Anisotropic two-photon Rabi model with a Stark term: bounds on ⟨σz⟩

A doublet (σz = ±1, σ₊ = σ₋† = |↑⟩⟨↓|) couples to an untruncated oscillator a. In units of a's quantum,
H = a†a + 0.1σz − 0.5σz a†a + 0.6(a²σ₊ + a†²σ₋) + 0.2(a†²σ₊ + a²σ₋).
Enclose ⟨σz⟩ in the lowest of the states that H connects to |0,↓⟩ (no quanta).

Bounds are rounded outwards (lower ones down, upper ones up), and pivots are rounded down. Widths come from the printed numbers.

a²σ₊ annihilates |0,↓⟩, and a†²σ₊ and a†²σ₋ alternately generate |0,↓⟩, |2,↑⟩, |4,↓⟩, |6,↑⟩, |8,↓⟩, …. In this chain d(n) = ⟨n|H|n⟩ and β(n) = ⟨n−1|H|n⟩², counting sites from 0.
|4j,↓⟩: d(2j) = 4j − 0.1 + 0.5(4j) = 6j − 0.1, β(2j) = 0.36(4j)(4j−1).
|4j+2,↑⟩: d(2j+1) = (4j+2) + 0.1 − 0.5(4j+2) = 2j + 1.1, β(2j+1) = 0.04(4j+2)(4j+1).
Thus d = −0.1, 1.1, 5.9, 3.1, 11.9, 5.1, 17.9, 7.1, … and β = 0, 0.08, 4.32, 1.2, 20.16, 3.6, 47.52, 7.28, ….

The lowest state is a trial state for H + εσz, whose lowest level therefore obeys E(ε) ≤ E(0) + ε⟨σz⟩. So E(0) is needed from above, and E(±ε) from below. The state ψ = (200, −105, 41, −31, 13, −10, 4, −3, 1) has Σψ² = 53962 and Σdψ² = −4000 + 12127.5 + 9917.9 + 2979.1 + 2011.1 + 510 + 286.4 + 63.9 + 23.9 = 23919.8, and the links subtract 2(21000√0.08 + 4305√4.32 + 1271√1.2 + 403√20.16 + 130√3.6 + 40√47.52 + 12√7.28 + 3√86.4) ≥ 37343.8, so ⟨H⟩ ≤ (23919.8 − 37343.8)/53962 ≤ −0.2487. Its own value of σz, (−40000 + 11025 − 1681 + 961 − 169 + 100 − 16 + 9 − 1)/53962 ≈ −0.552, is no bound.

For ε = 0.05, d(2j) = 6j − 0.15 and d(2j+1) = 2j + 1.15. For any weight q > 0, a link can lower the energy by at most qψ(n)² + (β/q)ψ(n−1)², by a completed square. So H ≥ diag R, with R(n) = d(n) − q(n) − β(n+1)/q(n+1) and q(0) = 0. The weights q(2j) = 1.25(4j) and q(2j+1) = 0.2(4j+2) give
R(2j) = 6j − 0.15 − 1.25(4j) − 0.2(4j+1) = 0.2j − 0.35,
R(2j+1) = 2j + 1.15 − 0.2(4j+2) − 0.288(4j+3) = 0.048j − 0.114.
Beyond site 8, R(n) ≥ R(9) = 0.078 ≥ x = −0.279, so there the pivots of H − x, eliminated inwards by p(n) = d(n) − x − β(n+1)/p(n+1), are at least q(n). From q(9) = 3.6, rounding down:
p(8): 24.129 − 12.24/3.6 → 20.729
p(7): 7.429 − 86.4/20.729 → 3.2609
p(6): 18.129 − 7.28/3.2609 → 15.8964
p(5): 5.429 − 47.52/15.8964 → 2.4396
p(4): 12.129 − 3.6/2.4396 → 10.6533
p(3): 3.429 − 20.16/10.6533 → 1.5366
p(2): 6.129 − 1.2/1.5366 → 5.348
p(1): 1.429 − 4.32/5.348 → 0.6212
p(0): 0.129 − 0.08/0.6212 → 0.0002
All are positive, so E(0.05) ≥ −0.279.

For ε = −0.05, d(2j) = 6j − 0.05 and d(2j+1) = 2j + 1.05. The same q gives R(2j) = 0.2j − 0.25 and R(2j+1) = 0.048j − 0.214. Beyond site 8, R(n) ≥ R(9) = −0.022 ≥ x = −0.2244, and from q(9) = 3.6:
p(8): 24.1744 − 12.24/3.6 → 20.7744
p(7): 7.2744 − 86.4/20.7744 → 3.1154
p(6): 18.1744 − 7.28/3.1154 → 15.8376
p(5): 5.2744 − 47.52/15.8376 → 2.2739
p(4): 12.1744 − 3.6/2.2739 → 10.5912
p(3): 3.2744 − 20.16/10.5912 → 1.3709
p(2): 6.1744 − 1.2/1.3709 → 5.299
p(1): 1.2744 − 4.32/5.299 → 0.4591
p(0): 0.1744 − 0.08/0.4591 → 0.0001
So E(−0.05) ≥ −0.2244.

Hence ⟨σz⟩ ≥ (−0.279 + 0.2487)/0.05 = −0.606 and ⟨σz⟩ ≤ (−0.2487 + 0.2244)/0.05 = −0.486. With more digits in the energies:
last site kept | ε | lower | upper | width/range of σz
4 | ±0.1 | −0.69 | −0.38 | 0.16
4 | ±0.01 | −1.01 | −0.08 | 0.47
4 | ±0.001 | −5.04 | 3.94 | 4.5
8 | ±0.1 | −0.65 | −0.42 | 0.12
8 | ±0.01 | −0.573 | −0.525 | 0.024
8 | ±0.001 | −0.69 | −0.41 | 0.14
22 | ±0.1 | −0.64 | −0.42 | 0.11
22 | ±0.01 | −0.560 | −0.538 | 0.011
22 | ±0.001 | −0.5507 | −0.5485 | 0.0011

The curvature −E″(0) ≈ 2.1 adds about 2.1|ε| to the width at small ε, while errors in the energies are divided by |ε|. From the row with last site 22 and ε = ±0.001, −0.5507 ≤ ⟨σz⟩ ≤ −0.5485.